Moment hierarchy for the spin-1/2 XY model in a field on a 1/3-depleted simple cubic lattice, J = (1, 1, −0.4), h = 0.6

Spins 1/2 with Pauli matrices X, Y, Z sit on an infinite simple cubic lattice with 1/3 of its sites removed. Its 3D cell has four sites (A1, A2, B1, B2), and B1(−1,0,0) is B1 shifted by (−1,0,0) cells. Each cell's eight bonds form three symmetry classes:
class 1, J₁ = 1: A1–B1, A1–B1(−1,0,0), A2–B2, A2–B2(−1,0,0) (making chains)
class 2, J₂ = 1: B1–B2, B1–B2(−1,0,0) (making chains)
class 3, J₃ = −0.4: A1–A2(0,0,−1), A1–A2(0,−1,−1) (making chains)
H = Σ J (XᵢXⱼ + YᵢYⱼ) − h Σ Zᵢ counts each bond once, with h = 0.6. Bound the ground-state energy per site, e.

Bounds and proved ranges are rounded outwards (lower ends down, upper ends up). Gaps and percentages come from the printed numbers.

Let t₁, t₂, t₃ be the means of ⟨XX + YY⟩ over each class and m(A), m(B) those of ⟨Z⟩ over each letter's sites. Then e = t₁ + 0.5 t₂ − 0.2 t₃ − 0.3 m(A) − 0.3 m(B). Averaged over spin rotations about z, a bond has ⟨XX⟩ = ⟨YY⟩ = t/2. Squares give a first bound. Products are symmetrized, so that anticommuting strings cancel, and a string outside H is bounded by ±1.
Call A1 site 0 and B1, B1(−1,0,0), A2(0,0,−1), A2(0,−1,−1) sites 1 to 4, with T₁ = X₀X₁+X₀X₂+Y₀Y₁+Y₀Y₂, T₂ = X₀X₃+X₀X₄+Y₀Y₃+Y₀Y₄ and T₃ = Z₀. For V = −3.3 − 0.65 T₁ + 0.33 T₂ + T₃,
  0 ≤ V² = 10.89 + 4.29 T₁ − 2.178 T₂ − 6.6 T₃ + 0.4225 T₁² − 0.429 T₁T₂ − 1.3 T₁T₃ + 0.1089 T₂² + 0.66 T₂T₃ + T₃².
On average T₁ = 2t₁, T₂ = 2t₃, T₃ = m(A), T₁² ≤ 12, T₁T₂ ≥ −8, T₁T₃ = 0, T₂² ≤ 12, T₂T₃ = 0 and T₃² = 1, so 8.58 t₁ − 4.356 t₃ − 6.6 m(A) ≥ −21.6988.
Call B1 site 0 and A1, A1(1,0,0), B2, B2(−1,0,0) sites 1 to 4, with T₁ = X₀X₁+X₀X₂+Y₀Y₁+Y₀Y₂, T₂ = X₀X₃+X₀X₄+Y₀Y₃+Y₀Y₄ and T₃ = Z₀. For V = 5.85 + T₁ + 0.82 T₂ − 0.98 T₃,
  0 ≤ V² = 34.2225 + 11.7 T₁ + 9.594 T₂ − 11.466 T₃ + T₁² + 1.64 T₁T₂ − 1.96 T₁T₃ + 0.6724 T₂² − 1.6072 T₂T₃ + 0.9604 T₃².
On average T₁ = 2t₁, T₂ = 2t₂, T₃ = m(B), T₁² ≤ 12, T₁T₂ ≤ 8, T₁T₃ = 0, T₂² ≤ 12, T₂T₃ = 0 and T₃² = 1, so 23.4 t₁ + 19.188 t₂ − 11.466 m(B) ≥ −68.3717.
Multiplying by 1/22 and 0.02606 and adding gives e ≥ −2.76808 + R, with the remainder R = 0.0002 t₁ − 0.00004 t₂ − 0.002 t₃ − 0.0012 m(B) (rounded away from zero). Since t₁ ≥ −2, t₂ ≤ 2, t₃ ≤ 2 and m(B) ≤ 1, R ≥ −0.00568. So e ≥ −2.7738.

Any state bounds e from above. These repeat a unit along the given cell vectors, perhaps with commuting or disjoint gates on top, so that interval arithmetic can evaluate them on the infinite lattice.
optimized unit | repeated by | e ≤
eight unentangled spins | (1,0,0) (1,−1,−2) (0,1,0) | −1.7545
eight spins with 16 commuting gates exp(−iθSᶻSᶻ), one a bond, in local axes | (1,0,0) (1,−1,−2) (0,1,0) | −1.8916
one 16-site cluster | (1,1,0) (1,−1,0) (1,−1,−2) | −1.8676
one 16-site cluster joined by four 4-site gates | (2,−1,−2) (1,1,0) (1,−1,0) | −1.9075

The matrix ⟨P†Q⟩ over any list of operators is positive semidefinite in every state. A ground state averaged over symmetries keeps its energy, so entries can be equated under translations and 8 point operations, and many vanish or coincide by spin symmetries and time reversal. Optimizing over the remaining entries, or moments, is a semidefinite program, whose dual certificate is verified in interval arithmetic. Lists are centred on A1 and B1, with 1 included, and reach is the sum of an operator's sites' distances from the centre, in bonds. For example, with A1, B1, A2(0,0,−1), B1(−1,0,0) as sites 0 to 3, the matrix's real part includes
P \ Q | X₀ | X₁ | X₂ | iZ₀Y₂ | iZ₀Y₃
X₀ | 1 | (1/2)t₁ | (1/2)t₃ | (1/2)t₃ | (1/2)t₁
X₁ | (1/2)t₁ | 1 | ⟨X₁X₂⟩ | 0 | 0
X₂ | (1/2)t₃ | ⟨X₁X₂⟩ | 1 | −⟨Z₀Z₂⟩ | 0
iZ₀Y₂ | (1/2)t₃ | 0 | −⟨Z₀Z₂⟩ | 1 | ⟨X₁X₂⟩
iZ₀Y₃ | (1/2)t₁ | 0 | 0 | ⟨X₁X₂⟩ | 1

rung | operators added (how many at each centre) | moments | e ≥ | relative gap to −1.9075 | uncertified t₁, t₂, t₃, m(A), m(B) | seconds
1 | X, Y, Z to reach 1 (15+15); H's own bond strings to reach 1 (8+8) | 30 | −2.4043 | 26% | −1.41, −1.41, 1.41, 0.01, 0.01 | <0.1
2 | X, Y, Z to reach 2 (48+42); H's own bond strings to reach 3 (32+32) | 217 | −2.4043 | 26% | −1.41, −1.41, 1.41, 0.01, 0.01 | 0.1
3 | other Pauli strings on bonds to reach 1 (28+28) | 312 | −2.0633 | 8.2% | −1.20, −1.12, 1.06, 0.17, 0.11 | 0.2
4 | products of spins two steps apart to reach 2 (153+135) | 1015 | −1.9993 | 4.8% | −1.17, −1.09, 1.01, 0.17, 0.10 | 1
5 | three-spin products to reach 2 (162+162) | 1217 | −1.9901 | 4.3% | −1.16, −1.08, 1.00, 0.18, 0.11 | 3
6 | X, Y, Z to reach 3 (114+102); other Pauli strings on bonds to reach 3 (112+112) | 3554 | −1.9646 | 3.0% | −1.14, −1.08, 0.96, 0.18, 0.11 | 19
Three-spin products live on connected triples.

Starting from rung 5's −1.9901, each group of operators is either dropped or extended by one shell, and the extensions' gains were used to choose rung 6:
operators | e ≥ if dropped | next reach (how many) | moments | e ≥ if extended
X, Y, Z | −1.9911 | 3 (114+102) | 2529 | −1.9720
H's own bond strings | −1.9912 | 5 (96+80) | 2590 | −1.9853
other Pauli strings on bonds | −1.9918 | 3 (112+112) | 2532 | −1.9828
products of spins two steps apart | −2.0386 | not run | – | –
three-spin products | −1.9993 | not run | – | –
Dropping products of spins two steps apart costs most, 0.0485 or 59% of that rung's gap. Of the extensions that were run, that of X, Y, Z gains most, 0.0181 or 22% of that rung's gap. Adding other Pauli strings on bonds gained 0.341 at first, but only 0.0017 of that is lost by dropping them now.

Rung 6 raises the −2.7738 worked out above to −1.9646, with a separate certificate that isn't printed. So −1.9646 ≤ e ≤ −1.9075, which is 0.1530 to 0.2101 below the unentangled state's −1.7545. Diagonalizing 16 sites with periods (1,1,0) (1,−1,0) (1,−1,−2) gives an uncertified −1.9799, which the lower bound rules out for the infinite lattice. Minimizing and maximizing a mean under rung 5 and e ≤ −1.9075 bounds it too.
symmetry-averaged mean | rung 6, uncertified | best trial state | proved range
t₁ | −1.144 | −1.107 | −1.293 to −0.950
t₂ | −1.079 | −1.056 | −1.251 to −0.781
t₃ | 0.965 | 0.896 | not run
m(A) | 0.185 | 0.195 | not run
m(B) | 0.108 | 0.116 | −0.163 to 0.373
XX on A1–A1(1,0,0) (2 steps) | 0.476 | not run | 0.281 to 0.612
XX on A1–B2(−1,0,0) (2 steps) | 0.477 | not run | 0.310 to 0.609
XX on A1–B1(0,0,−1) (3 steps) | 0.433 | not run | −0.005 to 0.641
XX on A1–A2(1,0,−1) (3 steps) | 0.451 | not run | not run
XX on A1–A1(0,0,1) (4 steps) | −0.456 | not run | not run

At other values of h, rung 5 and a state with commuting gates, its repeating unit and angles chosen afresh for each row, give these bounds, beside some of the rung's uncertified means:
h | e ≥ | e ≤ | relative gap | m(A) | m(B) | XX on A1–A1(1,0,0)
0 | −1.9474 | −1.8457 | 5.5% | 0.00 | 0.00 | 0.50
0.2 | −1.9521 | −1.8508 | 5.5% | 0.06 | 0.04 | 0.50
0.4 | −1.9663 | −1.8661 | 5.4% | 0.12 | 0.07 | 0.49
0.8 | −2.0236 | −1.9274 | 5.0% | 0.24 | 0.14 | 0.48
1 | −2.0670 | −1.9736 | 4.7% | 0.30 | 0.18 | 0.46
1.4 | −2.1841 | −2.0976 | 4.1% | 0.42 | 0.27 | 0.42